Boundary terms in a cluster bound for the spinless t–V model on a chain with four-rings, pentagons and four sites per cell at n = 1/2

Spinless fermions move on an infinite one-dimensional lattice with sites A, B, C and D in each cell. Each cell's bonds, with the far end's cell offset in brackets, are of five types:
  α: A–C
  β: B–D, D–B(1)
  γ: C–D
  δ: A–A(1)
  ζ: C–C(1)
Coordination numbers are 3 for A and D, 2 for B, and 4 for C.

  H = Σ_bonds [−t T_ij + V q_i q_j],

with T_ij = c†_i c_j + h.c. and q_i = n_i − ½. Here t = 1 and V = −0.5. There are n = 1/2 fermions per site, or 2 per cell, and e is the ground-state energy per site.

Take the cluster A0 C0 A1 B1 C1 D1 A2 C2, with sites numbered 1 to 8 in that order. Sites are named by position, so B1 is site B of cell 1. Which equalities between the means of equivalent operators raise its lower bound on e most, once the weights of H's own terms are optimized?

Bounds are rounded outwards (lower ones down, upper ones up). Gaps and percentages come from the printed numbers.

Averaging a ground state over the lattice's symmetries keeps its energy and gives equivalent terms equal means. So if a cluster operator h has the same total coefficient, for each type of term, as one cell of H − μ Σ q_i, then 4e = ⟨h⟩, which is at least the lowest level λ of h over all sectors of particle number. Each bound has its own best μ, and a cluster's means refer to a mixture of the lowest states of h with the right density. The cluster has the bonds α 12 35 78, β 46, γ 56, δ 13 37, ζ 25 58. Equal weights give
  h = −(1/3)(T_12 + T_35 + T_78) − 2 T_46 − T_56 − 0.5(T_13 + T_25 + T_37 + T_58) − (1/6)(q_1 q_2 + q_3 q_5 + q_7 q_8) − q_4 q_6 − 0.5 q_5 q_6 − 0.25(q_1 q_3 + q_2 q_5 + q_3 q_7 + q_5 q_8) − μ[(1/3)(q_1 + q_2 + q_3 + q_5 + q_7 + q_8) + (q_4 + q_6)],
and e ≥ −0.8933 at μ ≈ 0.00. The largest sector has 70 states. Some of the means that should agree are (uncertified)
  T_12 0.497, T_35 0.026, T_78 0.497;
  q_1 q_2 −0.042, q_3 q_5 0.007, q_7 q_8 −0.042.
The optimized weights, at μ = 0, round to
  h = −0.3(T_12 + T_78)/2 − 0.7 T_35 − 2 T_46 − T_56 − (T_13 + T_37)/2 − (T_25 + T_58)/2 − 0.01(q_1 q_2 + q_7 q_8)/2 − 0.49 q_3 q_5 − q_4 q_6 − 0.5 q_5 q_6 − 0.5(q_1 q_3 + q_3 q_7)/2 − 0.5(q_2 q_5 + q_5 q_8)/2.
With 0, 1, 2, … fermions the lowest levels are about −0.75, −2.40, −3.16, −3.35, −3.499, −3.35, −3.16, −2.40, −0.75. The proved minimum gives e ≥ −3.4988/4 = −0.8747.

Upper bounds come from trial states. Uncorrelated sites, filled at random, have energy 0. A Hartree–Fock state with about equal densities on equivalent sites gives e ≤ −0.6878. Matrix-product states of bond dimension 16, 40 and 100 give e ≤ −0.6807, −0.6892 and −0.6914. A gap is the distance from a lower bound to −0.6914, relative to the energy 0.6914 gained over the uncorrelated sites.

If operators F and G are equivalent in the lattice, a multiple of F − G may be added to h, and the best one forces ⟨F⟩ = ⟨G⟩. For the five types of operator whose means disagree most, among simple ones on up to three orbitals, imposing just the most violated relation gives
  T_45 − T_24, with mean 0.263: e ≥ −0.8624;
  q_2 T_45 − q_5 T_24, with mean 0.081: e ≥ −0.8684;
  T_14 − T_34, with mean 0.070: e ≥ −0.8741;
  q_2 T_14 − q_5 T_34, with mean 0.045: e ≥ −0.8729;
  q_3 T_14 − q_1 T_34, with mean 0.025: e ≥ −0.8744.
Each step below makes such trials and keeps the best, reoptimizing all coefficients. An arrow is a translation, and ~ another symmetry.
step | F | G | their sites | ⟨F⟩, ⟨G⟩ before | both after | lower bound | its rise as a share of the starting gap
1 | T_45 | T_24 | B1 C1 ~ C0 B1 | −0.00004, −0.263 | −0.102 | −0.8624 | 6.7%
2 | T_67 | T_16 | D1 A2 ~ A0 D1 | 0.059, −0.087 | −0.005 | −0.8590 | 1.9%
3 | T_14 | T_34 | A0 B1 ~ A1 B1 | 0.058, −0.087 | −0.026 | −0.8569 | 1.1%
4 | q_2 q_4 | q_4 q_5 | C0 B1 ~ B1 C1 | −0.002, −0.016 | −0.010 | −0.8565 | 0.2%
5 | T_26 | T_68 | C0 D1 ~ D1 C2 | 0.117, 0.070 | 0.092 | −0.8562 | 0.2%
6 | T_15 | T_23 | A0 C1 ~ C0 A1 | 0.025, −0.020 | 0.002 | −0.8561 | 0.1%
7 | q_8 T_26 | q_2 T_68 | C2 C0 D1 ~ C0 D1 C2 | 0.009, −0.001 | 0.004 | −0.8560 | 0.1%

Optimizing the weights of H's terms imposes 12 relations and gives −0.8747. Whole families add to that:
family | more relations | lower bound | share of that gap closed
+ T_ij | 8 | −0.8565 | 10%
+ q_k T_ij | 62 | −0.8583 | 8.9%
+ the families on up to two orbitals together | 16 | −0.8559 | 10%
+ the families on up to three orbitals together | 96 | −0.8556 | 10%
The single families' largest mismatches at the optimized weights are T_45 −0.00004 against T_24 −0.263; q_2 T_45 0.081 against q_5 T_24 0.00001.
The families q_i q_j and q_k q_i q_j, with 26 relations in all, gain next to nothing alone and have no row. The last row took 3 s from a warm start, and the seven chosen relations reach 98% of its gain over their starting point.

The gap 0.1642 of the best bound splits among the terms of H by the difference of their uncertified means:
term | coefficient per site | mean in the bound | in the best trial state | part of the gap
T_ij on α bonds | −0.25 | 0.306 | 0.365 | −0.015
q_i q_j on α bonds | −0.125 | −0.010 | −0.020 | 0.001
T_ij on β bonds | −0.5 | 0.951 | 0.574 | 0.189
q_i q_j on β bonds | −0.25 | −0.226 | −0.074 | −0.038
T_ij on γ bonds | −0.25 | 0.249 | 0.442 | −0.048
q_i q_j on γ bonds | −0.125 | −0.014 | −0.038 | 0.003
T_ij on δ bonds | −0.25 | 0.665 | 0.531 | 0.034
q_i q_j on δ bonds | −0.125 | −0.103 | −0.059 | −0.006
T_ij on ζ bonds | −0.25 | 0.638 | 0.430 | 0.052
q_i q_j on ζ bonds | −0.125 | −0.095 | −0.035 | −0.008

Result: −0.8556 ≤ e ≤ −0.6914, a gap of 24%. The lower bound comes from adding the families on up to three orbitals together, by a separate certificate that is not shown.